Ising complete graph of seven spins with a mode that stretches three bonds

With Pauli matrices X, Y, Z, and no cut-off on the quanta, whose energy is the unit,
H = h + a†a + gV(a + a†), g = 0.6,
h = X₁ + X₂ + X₃ + X₄ + X₅ + X₆ + X₇ + 0.25(Z₁Z₂ + Z₁Z₃ + Z₁Z₄ + Z₁Z₅ + Z₁Z₆ + Z₁Z₇ + Z₂Z₃ + Z₂Z₄ + Z₂Z₅ + Z₂Z₆ + Z₂Z₇ + Z₃Z₄ + Z₃Z₅ + Z₃Z₆ + Z₃Z₇ + Z₄Z₅ + Z₄Z₆ + Z₄Z₇ + Z₅Z₆ + Z₅Z₇ + Z₆Z₇),
V = Z₁Z₃ + Z₂Z₄ + Z₅Z₆.
Enclose the lowest energy E.

Bounds are rounded outwards (lower ones down, upper ones up). Gaps come from the printed numbers.

h has the lowest level −7.206. With |A|² = A†A, dropping |a + gV|² leaves h − 0.36V² ≥ −8.567, where
V² = 3 + 2(Z₁Z₂Z₃Z₄ + Z₁Z₃Z₅Z₆ + Z₂Z₄Z₅Z₆).
The bound ignores the commutators
C = [h, V] = −2i(Y₁Z₃ + Z₁Y₃ + Y₂Z₄ + Z₂Y₄ + Y₅Z₆ + Z₅Y₆),
D = [V, C] = −4(X₁ + X₂ + X₃ + X₄ + X₅ + X₆),
C†C = 24 + 8(X₁X₃ + X₂X₄ + X₅X₆) + 8(Y₁Y₂Z₃Z₄ + Y₁Z₂Z₃Y₄ + Z₁Y₂Y₃Z₄ + Z₁Z₂Y₃Y₄ + Y₁Z₃Y₅Z₆ + Y₁Z₃Z₅Y₆ + Z₁Y₃Y₅Z₆ + Z₁Y₃Z₅Y₆ + Y₂Z₄Y₅Z₆ + Y₂Z₄Z₅Y₆ + Z₂Y₄Y₅Z₆ + Z₂Y₄Z₅Y₆).

Eigenstates have ⟨[H, Va]⟩ = ⟨(C − V)a − gV²⟩ = 0. Adding cg times this and its adjoint turns the square into |a + g(1 − c)V − gcC|², and leaves h − g²[(1 + c²)V² − c(1 − c)D + c²C†C]. Its lowest level, a lower bound on E for any c, is at least −7.977 at c = 0.1, −7.840 at 0.15, −7.835 at 0.2, −8.154 at 0.25 and −9.117 at 0.3 (near the best of eleven values tried, 50 ms in all). For c = 0.2 the operator is
h − 0.3744V² + 0.0576D − 0.0144C†C = −1.4688 + 0.7696(X₁ + X₂ + X₃ + X₄ + X₅ + X₆) + X₇ + 0.25(Z₁Z₂ + Z₁Z₃ + Z₁Z₄ + Z₁Z₅ + Z₁Z₆ + Z₁Z₇ + Z₂Z₃ + Z₂Z₄ + Z₂Z₅ + Z₂Z₆ + Z₂Z₇ + Z₃Z₄ + Z₃Z₅ + Z₃Z₆ + Z₃Z₇ + Z₄Z₅ + Z₄Z₆ + Z₄Z₇ + Z₅Z₆ + Z₅Z₇ + Z₆Z₇) − 0.1152(X₁X₃ + X₂X₄ + X₅X₆) − 0.1152(Y₁Y₂Z₃Z₄ + Y₁Z₂Z₃Y₄ + Z₁Y₂Y₃Z₄ + Z₁Z₂Y₃Y₄ + Y₁Z₃Y₅Z₆ + Y₁Z₃Z₅Y₆ + Z₁Y₃Y₅Z₆ + Z₁Y₃Z₅Y₆ + Y₂Z₄Y₅Z₆ + Y₂Z₄Z₅Y₆ + Z₂Y₄Y₅Z₆ + Z₂Y₄Z₅Y₆) − 0.7488(Z₁Z₂Z₃Z₄ + Z₁Z₃Z₅Z₆ + Z₂Z₄Z₅Z₆).

The adiabatic bound works with the coordinate q = (a + a†)/2 instead. The zero-point energy of an oscillator of frequency κ gives a†a ≥ (1 − κ²)q² − (1 − κ)/2, and what is left can be minimized at each q. The lowest level of h + 1.2qV is concave in q, so it lies above its chords, and its slope is at most 3.6 in size. At q = −2.4, −2, …, 2.4 it is at least −11.638, −10.474, −9.405, −8.474, −7.745, −7.3, −7.207, −7.478, −8.064, −8.885, −9.872, −10.972, −12.152. With κ = 0.2 the worst piece is −6.422 − 2.0525q + 0.96q² − 0.4, at q ≈ 1.069, so E ≥ −7.920. A finer and wider grid gives −7.904 at κ = 0.2, and a coherent state at q = 1.1 gives E ≤ −7.451.

Ritz gives −7.446 with 1 quantum, −7.537 with 2, −7.617 with 4 and −7.63987 with 8. From below, E ≥ x if every 128×128 pivot Fₙ = h + n − x − (n + 1)g²VFₙ₊₁⁻¹V is positive, where a completed square shows Fₙ ≥ n/2 for large n. With that and Ritz at 26 quanta, E is in [−7.6401412, −7.6401411] (0.5 s). Relative to the shift from h's level (≈ 0.434) the gaps are 214% (square), 45% (commutator) and 61% (adiabatic).

uncertified means | h | V² | D | C†C
lowest level at c = 0 | −6.93 | 4.56 | 22.17 | 29.67
at c = 0.2 | −6.71 | 4.72 | 20.93 | 39.17
Ritz state, with ⟨a†a⟩ ≈ 0.73 | −6.53 | 4.59 | 20.33 | 46.68

As g varies, with the lower bounds on the left:
g | square | commutator (c) | adiabatic (κ) | E | coherent state
0.15 | −7.277 | −7.234 (0.15) | −7.255 (0.93) | [−7.222, −7.221] | −7.207
0.3 | −7.499 | −7.323 (0.15) | −7.350 (0.8) | [−7.273, −7.272] | −7.210
0.45 | −7.906 | −7.498 (0.15) | −7.516 (0.55) | [−7.379, −7.378] | −7.227
0.6 | −8.567 | −7.835 (0.2) | −7.904 (0.2) | [−7.641, −7.640] | −7.451
0.9 | −11.098 | −10.359 (0.1) | −10.706 (0.05) | [−10.253, −10.252] | −10.214
1.2 | −15.828 | −15.445 (0.05) | −15.886 (0) | [−15.398, −15.397] | −15.385